Weighted cluster bounds for the Hubbard model with correlated hopping on the triangular tube at n = 1

Spin-½ electrons move on an infinite one-dimensional lattice with sites A, B and C in each cell. Each cell's bonds, with the far end's cell offset in brackets, are of two types:
  α (legs): A–A(1), B–B(1), C–C(1), with t = 1, κ = 0.8
  β (rungs): A–B, A–C, B–C, with t = 0.7, κ = 0.56
Each site has four bonds.

  H = Σ_bonds [−t T_ij + κ(X_ij + X_ji)] + Σ_sites U d_i,

with T_ij = Σ_σ (c†_iσ c_jσ + h.c.), n_i = n_i↑ + n_i↓, d_i = n_i↑ n_i↓ and X_ij = Σ_σ (c†_iσ c_jσ + h.c.) n_i,−σ. Here U = 4. There is n = 1 electron per site, and e is the ground-state energy per site. How well do clusters of 2 to 8 sites bound e from below?

Bounds are rounded outwards (lower ones down, upper ones up), and levels are rounded down unless marked “about”; a tiny safety margin can shift even round values. Unless stated otherwise, gaps and percentages come from the printed numbers.

Single bonds. Sharing each site's terms equally among its bonds writes H − μ Σ n_i, with μ = 2.8, as a sum of two-site operators h.
  α, 3 per cell: h = −T_12 + 0.8(X_12 + X_21) + (d_1 + d_2) − 0.7(n_1 + n_2). Its covalent and even ionic singlets form [[−1.4, −0.4], [−0.4, −0.4]]. With N = 0 to 4 electrons the lowest levels are 0, −1.7, −0.9 − 0.1√41 ≥ −1.5404, −1.7 and −0.8.
  β, 3 per cell: h = −0.7 T_12 + 0.56(X_12 + X_21) + (d_1 + d_2) − 0.7(n_1 + n_2). Its covalent and even ionic singlets form [[−1.4, −0.28], [−0.28, −0.4]]. The levels are 0, −1.4, −0.9 − 0.02√821 ≥ −1.4731, −1.52 and −0.8.
A cell has ⟨Σ n_i⟩ = 3, so e ≥ [3 × (−1.7) + 3 × (−1.52) + 2.8 × 3]/3 = −0.4200.

Upper bounds come from trial states. Uncorrelated sites, filled at random so as to minimize just the on-site terms, have energy 0. A Hartree–Fock state in a doubled cell (local spins up to 0.49, hardly any net spin) gives e ≤ −0.0272. Matrix-product states of bond dimension 16, 40 and 100 give e ≤ −0.0301, −0.0331 and −0.0415. A gap is the distance from a lower bound to −0.0415, relative to the energy 0.0415 gained over the uncorrelated sites.

Anderson's clusters. Averaging a ground state over the lattice's symmetries keeps its energy and gives equivalent terms equal means. All sites are equivalent. So if a cluster operator h has the same total coefficient, for each type of term, as one cell of H − μ Σ n_i, then 3e − 3μ = ⟨h⟩, which is at least the lowest level λ of h over all sectors of particle number and Sᶻ. Each bound has its own best μ, and a cluster's means refer to a mixture of the lowest states of h with the right density. The table gives the lower bound on e when each total is shared equally, and when the shares are optimized. Sites are named by position, so B1 is site B of cell 1.
row | sites | shape | bonds | largest sector | equal weights | optimized | gap | seconds
(a) | A0 B0 A1 | path | 1α 1β | 9 | −0.3450 | −0.2912 | 602% | <0.1
(b) | A0 B0 A1 B1 | 4-ring | 2α 2β | 36 | −0.1801 | −0.1801 | 334% | <0.1
(c) | A0 B0 C0 A1 | triangle, one dangling site | 1α 3β | 36 | −0.3682 | −0.2082 | 402% | 0.2
(d) | A0 B0 C0 A1 B1 | triangle, 4-ring | 2α 4β | 100 | −0.1847 | −0.1466 | 253% | 0.3
(e) | A0 A1 B1 C1 A2 | triangle, two dangling sites | 2α 3β | 100 | −0.2798 | −0.1754 | 323% | 0.2
(f) | A0 B0 C0 A1 B1 C1 | two triangles, three 4-rings | 3α 6β | 400 | −0.1082 | −0.1082 | 161% | 0.2
(g) | A0 B0 A1 B1 C1 A2 | triangle, 4-ring, one dangling site | 3α 4β | 400 | −0.1845 | −0.1297 | 213% | 3
(h) | A0 B0 C0 A1 B1 C1 A2 | two triangles, three 4-rings, one dangling site | 4α 6β | 1225 | −0.1192 | −0.0981 | 136% | 3
(i) | A0 B0 A1 B1 C1 A2 B2 | triangle, two 4-rings | 4α 5β | 1225 | −0.1533 | −0.1085 | 161% | 2
(j) | A0 B0 C0 A1 B1 C1 A2 B2 | two triangles, four 4-rings | 5α 7β | 4900 | −0.1056 | −0.0867 | 109% | 14
With equal weights (c), (d), (e), (g), (h) and (i) each lose to some smaller cluster. Optimized, (h) with 7 sites beats every equal-weight row.

Number the sites as listed, from 1. Row (a) has bonds α 13, β 12. Its optimized weights, at μ = 2.67, round to
  h = −3 T_13 − 2.1 T_12 + 2.43 X_13 + 2.37 X_31 + 1.71 X_12 + 1.65 X_21 + 6.42 d_1 + 2.18 d_2 + 3.4 d_3 − 4.24 n_1 − 1.49 n_2 − 2.28 n_3.
With 0, 1, 2, … electrons the lowest levels are about 0.00, −6.97, −8.881, −8.36, −8.886, −7.88, −4.02. The proved minimum gives e ≥ [−8.8862 + 2.67 × 3]/3 ≥ −0.2921. A separate certificate, not shown, has less rounded coefficients, and its own minimum over all particle numbers gives −0.2912.

Row (c) has bonds α 14, β 12 13 23. Its optimized weights, at μ = 2.67, round to
  h = −3 T_14 − 1.99(T_12 + T_13)/2 − 0.11 T_23 + 2.42 X_14 + 2.38 X_41 + 1.6(X_12 + X_13)/2 + 1.59(X_21 + X_31)/2 + 0.17(X_23 + X_32)/2 + 6.8 d_1 + 1.63(d_2 + d_3)/2 + 3.57 d_4 − 4.4 n_1 − 1.23(n_2 + n_3)/2 − 2.38 n_4.
The levels are about 0.00, −6.78, −8.19, −8.636, −8.39, −8.633, −8.56, −7.85, −4.02. The proved minimum gives e ≥ [−8.6361 + 2.67 × 3]/3 = −0.2087. A separate certificate with less rounded coefficients gives −0.2082.

Row (d) has bonds α 14 25, β 12 13 23 45. Its optimized weights, at μ = 2.67, round to
  h = −3(T_14 + T_25)/2 − 0.71 T_12 − 0.41(T_13 + T_23)/2 − 0.98 T_45 + 2.36(X_14 + X_25)/2 + 2.44(X_41 + X_52)/2 + 1.24(X_12 + X_21)/2 + 0.4(X_13 + X_23)/2 + 0.37(X_31 + X_32)/2 + 1.35(X_45 + X_54)/2 + 6.17(d_1 + d_2)/2 + 0.09 d_3 + 5.74(d_4 + d_5)/2 − 3.88(n_1 + n_2)/2 − 0.05 n_3 − 4.08(n_4 + n_5)/2.
The levels are about 0.00, −4.35, −7.48, −8.36, −8.448, −8.38, −8.451, −8.40, −8.09, −6.41, −4.02. The proved minimum gives e ≥ [−8.4514 + 2.67 × 3]/3 ≥ −0.1472. A separate certificate with less rounded coefficients gives −0.1466.

Row (i) has bonds α 13 24 36 47, β 12 34 35 45 67. In its certificate, at μ = 2.64, h is the sum over rows of the coefficient times the average of the operators.
operators | equal share | mean at equal shares (uncertified) | optimized coefficient, rounded
T_ij on β bonds, total −2.1:
  T_12, T_67 | 2/5 | 0.004 | −1.08
  T_34 | 1/5 | 0.11 | −0.79
  T_35, T_45 | 2/5 | 0.26 | −0.23
d_i, total 12:
  d_1, d_2, d_6, d_7 | 4/7 | 0.06 | 5.67
  d_3, d_4 | 2/7 | 0.13 | 6.34
  d_5 | 1/7 | 0.05 | −0.01
X_ij on α bonds, total 4.8:
  X_13, X_24, X_63, X_74 | 1/2 | −0.06 | 2.38
  X_31, X_36, X_42, X_47 | 1/2 | −0.08 | 2.42
X_ij on β bonds, total 3.36:
  X_12, X_21, X_67, X_76 | 2/5 | −0.09 | 1.62
  X_34, X_43 | 1/5 | −0.18 | 1.31
  X_35, X_45 | 1/5 | −0.02 | 0.22
  X_53, X_54 | 1/5 | 0.01 | 0.21
n_i, total −7.92:
  n_1, n_2, n_6, n_7 | 4/7 | 1.00 | −3.89
  n_3, n_4 | 2/7 | 0.99 | −4.03
  n_5 | 1/7 | 1.00 | 0
The terms that leave no choice add −3(T_13 + T_24 + T_36 + T_47)/4.
The levels are about 0.00, −3.41, −5.77, −7.06, −7.93, −8.236, −8.246, −8.245, −8.245, −8.244, −8.15, −7.74, −7.14, −5.84, −3.84. The proved minimum gives e ≥ [−8.2461 + 2.64 × 3]/3 = −0.1087. A separate certificate with less rounded coefficients gives −0.1085. Equal weights let ⟨T_35⟩ exceed ⟨T_12⟩ by 0.25, and the optimum brings both to about 0.08.

Reweighting (i) gains 0.0448, or 40% of its gap at equal weights. By the unrounded bounds of separate runs, reweighting only d_i gives 22% of that gain, only T_ij gives 10%, only X_ij gives 9% and only n_i gives under 1%. Reweighting all but d_i gives 26%, all but T_ij gives 86%, all but X_ij gives 88% and all but n_i gives 47%.

The gap 0.0670 of (i) splits among the terms of H by the difference of their uncertified means:
term | coefficient per site | mean in the bound | in the best trial state | part of the gap
T_ij on α bonds | −1 | 0.1766 | 0.1704 | 0.006
T_ij on β bonds | −0.7 | 0.0775 | 0.1139 | −0.025
d_i | 4 | 0.0784 | 0.0449 | −0.134
X_ij on α bonds | 1.6 | −0.0516 | 0.0242 | 0.121
X_ij on β bonds | 1.12 | −0.0969 | −0.0088 | 0.099

Result: −0.0867 ≤ e ≤ −0.0415, a gap of 109%. The lower bound comes from row (j), by a separate certificate that is not shown. The best mean-field energy found, −0.0272, is too high by 0.0143 to 0.0595.